An image state outside a metal

The image charge is 1, and its plane lies β = 0.25 behind the wall, so v = 0.25/(z + 0.25). In atomic units H = −½ d²/dz² + V on the continuum z > 0, with a hard wall at 0 and V = −v. Enclose E, the third level.

Bounds are rounded outwards (lower ones down, upper ones up), and coefficients so as to lower each tangent and raise the parabola. Gaps and percentages come from the printed numbers.

Near 0, v ≈ 1 − 4z, and far out v ≈ 0.25/z − 0.0625/z². Since V ≥ −0.25/z, the Coulomb level with two nodes, n = 3, gives E ≥ −0.25²/(2·3²) = −1/288. V is convex in 1/z, so it lies above its tangent at z = 37, −0.000046 − 0.2467/z. Hence E ≥ −0.000046 − 0.2467²/(2·3²) ≥ −0.003428. V is concave in z², so it lies below the parabola −0.003116 + 0.00000007204z² that touches at z = 120. Its frequency is ω = √0.00000014408, so E ≤ −0.003116 + 5.5ω ≤ −0.001028.

Some values, each from the unrounded v:
z | z·v | V | tangent | parabola
2 | 0.222 | −0.111 | −0.123 | −0.00312
6 | 0.240 | −0.0400 | −0.0412 | −0.00311
10 | 0.244 | −0.0244 | −0.0247 | −0.00311
30 | 0.248 | −0.00826 | −0.00827 | −0.00305
40 | 0.248 | −0.00621 | −0.00621 | −0.00300
60 | 0.249 | −0.00415 | −0.00416 | −0.00286
90 | 0.249 | −0.00277 | −0.00279 | −0.00253
100 | 0.249 | −0.00249 | −0.00251 | −0.00240
300 | 0.250 | −8.33e-4 | −8.68e-4 | 0.00337

Temple's E ≥ ⟨H⟩ − variance/(ρ − ⟨H⟩) needs a floor ρ under all but three levels. The tangent at z = 63, with n = 4, gives −0.000016 − 0.2481²/(2·4²) ≥ −0.00194. That is used as ρ.

Lehmann's and Ritz's bounds from z (1 + αz)exp(−αz), with a geometric sequence of α chosen afresh in each row. The moments (uncertified) are Ritz's, and the variance is that of the mixture with the highest Temple bound. Gaps are relative to the binding at the best upper bound.
functions | first α | ratio | ⟨z⟩ | ⟨v⟩ | variance | lower | upper | gap/binding | seconds, given the α
3 | 0.046 | 1.5 | 85.9 | 0.00348 | 8.5e-7 | −0.0038 | −0.0026 | 0.37 | 0.02
4 | 0.04 | 1.5 | 61.2 | 0.00531 | 5.0e-7 | −0.00349 | −0.00309 | 0.12 | 0.02
5 | 0.04 | 1.5 | 57.6 | 0.00624 | 4.8e-7 | −0.00347 | −0.00321 | 0.080 | 0.03
7 | 0.05 | 2 | 62.9 | 0.00581 | 6.9e-8 | −0.003284 | −0.003229 | 0.017 | 0.03
10 | 0.06 | 1.5 | 58.2 | 0.00631 | 2.4e-8 | −0.003273 | −0.003260 | 0.0040 | 0.04
14 | 0.03 | 1.5 | 57.2 | 0.00637 | 5.6e-9 | −0.00326578 | −0.00326483 | 2.9e-4 | 0.06
19 | 0.05 | 1.3 | 57.2 | 0.00637 | 2.6e-11 | −0.003265046 | −0.003265029 | 5.2e-6 | 0.2

So −0.003265046 ≤ E ≤ −0.003265029. Half of the variance comes from z < 33 with three functions, and from z < 110 with 19. Relative to the binding energy, the earlier lower bounds fall short of the best upper one by 6.3% (Coulomb) and 5.0% (tangent). The state is bound by about 88.8 meV, 3.0 nm above the wall on average.

Some low levels:
level | tangent | parabola | lower | upper
1 | −0.02796 | −0.01316 | −0.0261502 | −0.0261501
2 | −0.00759 | −0.00252 | −0.0071295 | −0.0071293
3 | −0.003428 | −0.001028 | −0.0032651 | −0.0032650
4 | −0.00194 | −0.000552 | −0.0018695 | −0.0018646
The first two levels' upper bounds give binding energies in the ratio 3.7, against 4 for 1/z.